Two unequal rooms joined by two doors

The hard box 0 < x < 7, 0 < y < 5 has a thin hard wall at x = 5, open for 0 < y < 1 and 2 < y < 5. Bound the lowest levels of the continuum −∇².

Bounds, including those on the lowest level's shift, are rounded outwards (lower ones down, upper ones up). Gaps, percentages and the shift come from the printed numbers.

Without the wall, the first levels are 74π²/1225 = 0.5962 and 149π²/1225 = 1.200. With the doors shut, the first is 2π²/25 = 0.789568. At energy E, the mode sin qy with q = mπ/5 has κ = √(q² − E), and with unit value at the wall and zero at both ends, its slope drops there by D = κ(coth 5κ + coth 2κ).

Weinstein's method lowers the levels by relaxing ψ = 0 on the wall to the single condition ∫gψ dy = 0. Take g = 1 on (1, 1.25), 1 on (1.25, 1.75) and 3 on (1.75, 2), so that G = ∫g sin qy dy = [cos(q) + 2 cos(7q/4) − 3 cos(2q)]/q. At E = 0.706:

m | κ | D | G | G²/D ≤
1 | 0.55787i | −1.245 | 1.257 | −1.269
2 | 0.9344 | 1.915 | 1.242 | 0.806
3 | 1.6873 | 3.379 | 0.076 | 0.002
4 | 2.369 | 4.738 | −0.937 | 0.186
5 | 3.027 | 6.054 | −0.823 | 0.112
6 | 3.675 | 7.350 | 0.044 | 0.001
7 | 4.317 | 8.634 | 0.553 | 0.036
8 | 4.956 | 9.912 | 0.222 | 0.005
9 | 5.592 | 11.18 | −0.336 | 0.011
10 | 6.227 | 12.45 | −0.318 | 0.009

The later terms add at most 0.094, for a total of at most −0.007. A negative total means that the constraint removes the one level below E, so λ₁ ≥ 0.706. From above, let ψ solve −∇²ψ = Eψ in each room. Across the doors it is piecewise linear, with 0 at the ends and 1 at 0.5, 5 at 2.5 and 6 at 3.5. Its transform is F = [4 sin(q/2) − 2 sin(q) − 10 sin(2q) + 9 sin(5q/2) + 5 sin(7q/2)]/q². At E = 0.716:

m | κ | D | F | F²D ≤
1 | 0.56676i | −1.518 | 9.106 | −125.8
2 | 0.9291 | 1.905 | −6.449 | 79.3
3 | 1.6844 | 3.373 | −0.068 | 0.1
4 | 2.3665 | 4.733 | 2.387 | 27.0
5 | 3.0255 | 6.051 | 0.811 | 4.0
6 | 3.6737 | 7.347 | −0.112 | 0.1
7 | 4.316 | 8.632 | −0.424 | 1.6
8 | 4.955 | 9.910 | 0.213 | 0.5
9 | 5.591 | 11.18 | 0.781 | 6.9
11 | 6.860 | 13.72 | −0.523 | 3.8

The modes that the table skips have F = 0. The later terms add at most 2.2, for a total of at most −0.3. This has the sign of ∫|∇ψ|² − Eψ², so λ₁ ≤ 0.716. With several functions of each kind the sums become matrices, whose negative eigenvalues count the levels. The first row below starts afresh, with a constant g on each piece of wall and a single hat function in each door, and later rows subdivide these, most finely near the wall's tips.

functions g, ψ | λ₁ | λ₂ | λ₃ | λ₄ | λ₁'s gap/shift | time
1, 2 | 0.700 to 0.731 | 1.38 to 1.50 | 1.946 to 1.969 | 2.231 to 2.257 | 39% | 0.1 s
4, 5 | 0.7065 to 0.7130 | 1.409 to 1.436 | 1.948 to 1.956 | 2.238 to 2.246 | 8.1% | 90 ms
8, 12 | 0.7083 to 0.7100 | 1.415 to 1.422 | 1.949 to 1.951 | 2.239 to 2.241 | 2.1% | 0.1 s
18, 27 | 0.70896 to 0.70910 | 1.417 to 1.419 | 1.949 to 1.950 | 2.239 to 2.241 | 0.17% | 0.2 s

The shift of λ₁ from the shut room is 0.08046 to 0.08061, and the table divides by the first. That is 42% of what removing the wall would give, with 80% of it open.